Beyond T2 with three-electron density matrices: the phosphaethynolate ion (PCO⁻), (6e, 6o)

The model geometry is linear, with these bond lengths in Å: C–O 1.20; C–P 1.62. H is the Coulomb Hamiltonian of 6 electrons in the 6 natural orbitals of a ¹A₁ CASSCF/cc-pVDZ solution, with 12 inner orbitals (8 a₁, 2 b₁, 2 b₂) kept full. This finite model is defined by its integrals in double precision, and its lower bounds say nothing about the continuum.

Orbitals (C2v labels; main atomic weights):
1 (a₁): σ(C–P); P 3p 40%, C 2s 31%
2 (b₁), 3 (b₂): mixed π; O 2p 80%, P 3p 11%
4 (b₁), 5 (b₂): π*(C–O, C–P); C 2p 44%, P 3p 17%, non-valence 24%
6 (a₁): σ*(C–P); P 3p 45%, C 2p 17%, non-valence 11%

The determinant Φ with occupations |222000⟩ lies at −453.4735 hartree. E is H's lowest singlet eigenvalue, in millihartree (mEh) from there, and −E will be called the correlation energy. How much of the gap that the two-electron conditions leave do the four three-electron conditions close, and which of them matter?

Energy bounds are rounded outwards (lower ones down, upper ones up). The gaps and percentages that follow come from the printed numbers.

⟨H⟩ is linear in the one- and two-electron density matrices (the moments), so its minimum under conditions that every state obeys is a lower bound, here certified in interval arithmetic. The minimizing moments are called the optimum. With annihilators a, occupations n = a†a and their total N, ⟨B†B⟩ ≥ 0 for any linear combination B of monomials aa (D), a†a† (Q) or a†a (G). For aaa (T1) or a†aa (T2), the three-electron terms cancel in ⟨B†B + BB†⟩ ≥ 0. The moments are spin-invariant, and obey the sum rules ⟨X(N − 6)⟩ = ⟨XS_z⟩ = 0 for X = 1 or a†a.

Full CI (55 ¹A₁ functions) gives a state Ψ with the leading weights |222000⟩ 0.962, |211110⟩ 0.015, |202200⟩ 0.0087, |220020⟩ 0.0087, |022002⟩ 0.0041, |200220⟩ 0.00037. Ψ proves E ≤ −70.8850 and is numerically exact, so a lower bound's gap to that is its own slack. With two-electron moments alone:
conditions | E ≥ | gap | gap over −E | seconds
DQG | −72.777 | 1.892 | 2.7% | 0.09
DQG+T1 | −72.042 | 1.157 | 1.6% | 0.1
DQG+T1+T2 | −71.225 | 0.340 | 0.48% | 0.4

T1 and T2 each ask only that a sum of two squares be positive. With three-electron moments as further unknowns, each square can be held positive alone: ⟨B†B⟩ ≥ 0 for B of type aaa (D3) and a†a†a† (Q3), which add up to T1, and a†aa (E3) and a†a†a (F3), which add up to T2. The sum rules, now also with X = a†a†aa, tie the 20 electron triples to the 15 pairs. The unknowns grow from 120 to 835, and the new conditions are matrices of these sizes, by spatial symmetry.
operators | a₁ | a₂ | b₁ | b₂
D3, Q3, spin 1/2 | 18 | 16 | 18 | 18
D3, Q3, spin 3/2 | 4 | 8 | 4 | 4
E3, F3, spin 1/2 | 56 | 48 | 56 | 56
E3, F3, spin 3/2 | 22 | 24 | 22 | 22

Each line below adds some of them to DQG+T1+T2. An eigenvalue is the least value of a condition's mean square over B with coefficients of norm 1, and the last column has those below −10⁻⁵ of the conditions left out, at the optimum found. That optimum is uncertified. Its three-electron moments do not enter ⟨H⟩ and need not be unique, so one violated inequality can sometimes be mended at no cost, even where the whole condition cannot.
added | E ≥ | gap over −E | share of the DQG+T1+T2 gap closed | seconds | eigenvalues
D3 and Q3 | −71.225 | 0.48% | 0% | 2.1 | E3 −0.0018, F3 −0.0019
E3 | −70.8883 | 0.0047% | 99.0% | 2.5 | Q3 −0.00012, F3 −0.00019
F3 | −70.8873 | 0.0032% | 99.3% | 2.5 | D3 −0.00015, E3 −0.00022
E3 and F3 | −70.8855 | 0.00071% | 99.9% | 3.7 | –
all four | −70.8854 | 0.00056% | 99.9% | 3.5 | –

With D3 and Q3, the optimum violates F3, for example on orbitals 2, 3 [mixed π] and 4, 5 [π*(C–O, C–P)]. Take B₁ = a†₄↑a†₅↓a₃↓, B₂ = a†₄↑a†₅↑a₃↑ and B₃ = a†₂↓a†₄↑a₄↓.
rounded mean of | Ψ | optimum
B₁†B₁ = n₃↓(1−n₄↑)(1−n₅↓) = n₃↓ − n₃↓n₄↑ − n₃↓n₅↓ + n₃↓n₄↑n₅↓ | 0.97080 | 0.97033
B₂†B₂ = n₃↑(1−n₄↑)(1−n₅↑) | 0.96906 | 0.96851
B₃†B₃ = (1−n₂↓)(1−n₄↑)n₄↓ | 0.00760 | 0.00750
B₁†B₂ = −(1−n₄↑)a†₃↓a†₅↑a₅↓a₃↑ | 0.00367 | 0.00338
B₁†B₃ = −(1−n₄↑)a†₂↓a†₃↓a₅↓a₄↓ | −0.05286 | −0.05363
B₂†B₃ = −(1−n₄↑)a†₂↓a†₃↑a₅↑a₄↓ | −0.06694 | −0.06780
For B = 2B₁ + 3B₂ + 39B₃, the last column gives ⟨B†B⟩ = 4×0.97033 + 9×0.96851 + 1521×0.00750 + 12×0.00338 − 156×0.05363 − 234×0.06780 = −0.18551, against 0.29826 in Ψ. T2 lets this pass, because the optimum's ⟨BB†⟩ is about 11, which makes up for it. Imposing this 3×3 block alone gives E ≥ −71.218, closing 2.1% of the gap of that rung.

With F3, the optimum violates E3, for example on orbitals 1 [σ(C–P)], 3 [mixed π], 4, 5 [π*(C–O, C–P)] and 6 [σ*(C–P)]. Take B₁ = a†₄↓a₁↓a₁↑, B₂ = a†₄↓a₃↓a₃↑, B₃ = a†₄↓a₅↓a₅↑ and B₄ = a†₄↓a₆↓a₆↑.
rounded mean of | Ψ | optimum
B₁†B₁ = n₁↑n₁↓(1−n₄↓) = n₁↑n₁↓ − n₁↑n₁↓n₄↓ | 0.978613 | 0.978609
B₂†B₂ = n₃↑n₃↓(1−n₄↓) | 0.966327 | 0.966324
B₃†B₃ = (1−n₄↓)n₅↑n₅↓ | 0.008919 | 0.008918
B₄†B₄ = (1−n₄↓)n₆↑n₆↓ | 0.004141 | 0.004144
B₁†B₂ = (1−n₄↓)a†₁↑a†₁↓a₃↓a₃↑ | 0.000740 | 0.000748
B₁†B₃ = (1−n₄↓)a†₁↑a†₁↓a₅↓a₅↑ | −0.007310 | −0.007338
B₁†B₄ = (1−n₄↓)a†₁↑a†₁↓a₆↓a₆↑ | −0.063646 | −0.063665
B₂†B₃ = (1−n₄↓)a†₃↑a†₃↓a₅↓a₅↑ | −0.091621 | −0.091622
B₂†B₄ = (1−n₄↓)a†₃↑a†₃↓a₆↓a₆↑ | −0.000873 | −0.000957
B₃†B₄ = (1−n₄↓)a†₅↑a†₅↓a₆↓a₆↑ | 0.000564 | 0.000652
For B = 3B₁ − 2B₂ − 20B₃ + 48B₄, the last column gives ⟨B†B⟩ = 9×0.978609 + 4×0.966324 + 400×0.008918 + 2304×0.004144 − 12×0.000748 + 120×0.007338 − 288×0.063665 − 80×0.091622 + 192×0.000957 − 1920×0.000652 = −0.074039, against 0.074617 in Ψ. T2 lets this pass, because the optimum's ⟨BB†⟩ is about 43, which makes up for it. Imposing this 4×4 block alone gains next to nothing.

The optima can be compared with Ψ. In this selection, n with no arrow counts both spins, and S is an orbital's spin.
rounded mean of | Ψ | all four | DQG+T1+T2 | DQG
n₁ | 1.991 | 1.991 | 1.991 | 1.991
n₂, n₃ | 1.966 | 1.966 | 1.965 | 1.964
n₄, n₅ | 0.034 | 0.034 | 0.035 | 0.037
n₆ | 0.008 | 0.008 | 0.008 | 0.009
a†₄↑a†₄↓a₂↓a₂↑ | −0.093 | −0.093 | −0.094 | −0.098
a†₆↑a†₆↓a₁↓a₁↑ | −0.065 | −0.065 | −0.065 | −0.065
a†₅↑a†₅↓a₂↓a₂↑ | −0.011 | −0.011 | −0.011 | −0.015
S₂·S₄ | −0.011 | −0.011 | −0.011 | −0.011

So −70.8854 ≤ E ≤ −70.8850. The three-electron conditions close the gap to 0.0004 mEh, for 8.8 times the run time.